A trapped atom with Weyl spin–orbit coupling

A spin-½ particle in three continuum dimensions has H = ½p² + ½r² + 0.25σ·p + 0.1σ·L, with Pauli matrices σ and ħ = m = 1. Enclose E, the second level of total angular momentum J = 3/2.

Bounds, including intermediate ones, are rounded outwards (lower ones down, upper ones up). Relative gaps and percentages come from the printed numbers.

The oscillator states (n, ℓ) in this sector have ℓ = 1 or 2, and energy 2n + ℓ + 3/2. On them σ·L = 1 and −3. The term in σ·p joins (n, 1) to (n, 2), with the squared element 0.0625(n + 5/2), and (n, 2) to (n + 1, 1), with 0.0625(n + 1). The sector is a chain with energies aᵢ and bonds bᵢ from i to i + 1:
i | n, ℓ | aᵢ | bᵢ²
0 | 0, 1 | 2.6 | 5/32
1 | 0, 2 | 3.2 | 0.0625
2 | 1, 1 | 4.6 | 7/32
3 | 1, 2 | 5.2 | 0.125
4 | 2, 1 | 6.6 | 9/32
5 | 2, 2 | 7.2 | 0.1875
6 | 3, 1 | 8.6 | 0.34375
7 | 3, 2 | 9.2 | 0.25

Cutting the chain gives upper bounds. For lower bounds, Cauchy–Schwarz trades each bond b of the tail for shifts −w and −b²/w of its two sites. If the tail then stays above ε, there are at most as many levels below ε as negative pivots dᵢ = aᵢ − ε − bᵢ²/dᵢ₊₁.

Keep 3 sites, with w alternating between 0.13 and 0.042 from b₂ on. Site 3 becomes 5.2 − 0.042 − (7/32)/0.13 ≥ 3.4753, and site 4 becomes 6.6 − 0.13 − 0.125/0.042 ≥ 3.4938. Every two sites these rise by 1.5 and 0.51. At ε = 3.3519:
  d₂ = 1.2481 − 0.13 ≈ 1.1181
  d₁ = −0.1519 − 0.0625/1.1181 ≈ −0.2077984
  d₀ = −0.7519 + (5/32)/0.2077984 ≈ 0.000031
With one negative pivot, E ≥ 3.3519. The plain cut at ε = 3.3564 has
  d₂ = 1.2436
  d₁ = −0.1564 − 0.0625/1.2436 ≈ −0.206657
  d₀ = −0.7564 + (5/32)/0.206657 ≈ −0.00032
With two negative pivots, E ≤ 3.3564.

Keep 6 sites, with w alternating between 0.037 and 0.06 from b₅ on. Site 6 becomes 8.6 − 0.06 − 0.1875/0.037 ≥ 3.472432432, and site 7 becomes 9.2 − 0.037 − 0.34375/0.06 ≥ 3.433833333. Every two sites these rise by 0.31 and 0.96. At ε = 3.352244453:
  d₅ = 3.847755547 − 0.037 ≈ 3.81075555
  d₄ = 3.247755547 − (9/32)/3.81075555 ≈ 3.173951285
  d₃ = 1.847755547 − 0.125/3.173951285 ≈ 1.8083724599
  d₂ = 1.247755547 − (7/32)/1.8083724599 ≈ 1.12679042236
  d₁ = −0.152244453 − 0.0625/1.12679042236 ≈ −0.20771173313
  d₀ = −0.752244453 + (5/32)/0.20771173313 ≈ 0.0000000045
With one negative pivot, E ≥ 3.352244453. The plain cut at ε = 3.352244476 has
  d₅ = 3.847755524
  d₄ = 3.247755524 − (9/32)/3.847755524 ≈ 3.1746609632
  d₃ = 1.847755524 − 0.125/3.1746609632 ≈ 1.80838124075
  d₂ = 1.247755524 − (7/32)/1.80838124075 ≈ 1.12679098673
  d₁ = −0.152244476 − 0.0625/1.12679098673 ≈ −0.20771172834
  d₀ = −0.752244476 + (5/32)/0.20771172834 ≈ −0.0000000012
With two negative pivots, E ≤ 3.352244476.

In exact arithmetic, with gaps relative to the oscillator energy 1:
sites | first w | lower | upper | relative gap | seconds
2 | 0.056 | 3.351 | 3.397 | 0.046 | 0.03
3 | 0.13 | 3.3519 | 3.3564 | 0.0045 | 0.03
4 | 0.04 | 3.352242 | 3.352340 | 9.8e-5 | 0.04
5 | 0.074 | 3.3522444 | 3.3522467 | 2.3e-6 | 0.04
6 | 0.037 | 3.352244453 | 3.352244476 | 2.3e-8 | 0.03

The eigenstate's weights on sites 0 to 5 are about 0.2078, 0.7526, 0.0370, 0.0025, 3.1e-5 and 6.0e-7 (uncertified). Second-order perturbation theory from site 1 gives 3.2 + (5/32)/0.6 − 0.0625/1.4 ≈ 3.4158, which is above the best upper bound by 6.4% of 1.

The lowest level at four values of J:
J | without σ·p | lower | upper
1/2 | 1.5 | 1.39304 | 1.39305
3/2 | 2.6 | 2.39780 | 2.39781
5/2 | 3.7 | 3.38258 | 3.38259
7/2 | 4.8 | 4.34918 | 4.34919
Of these, J = 1/2 is the lowest.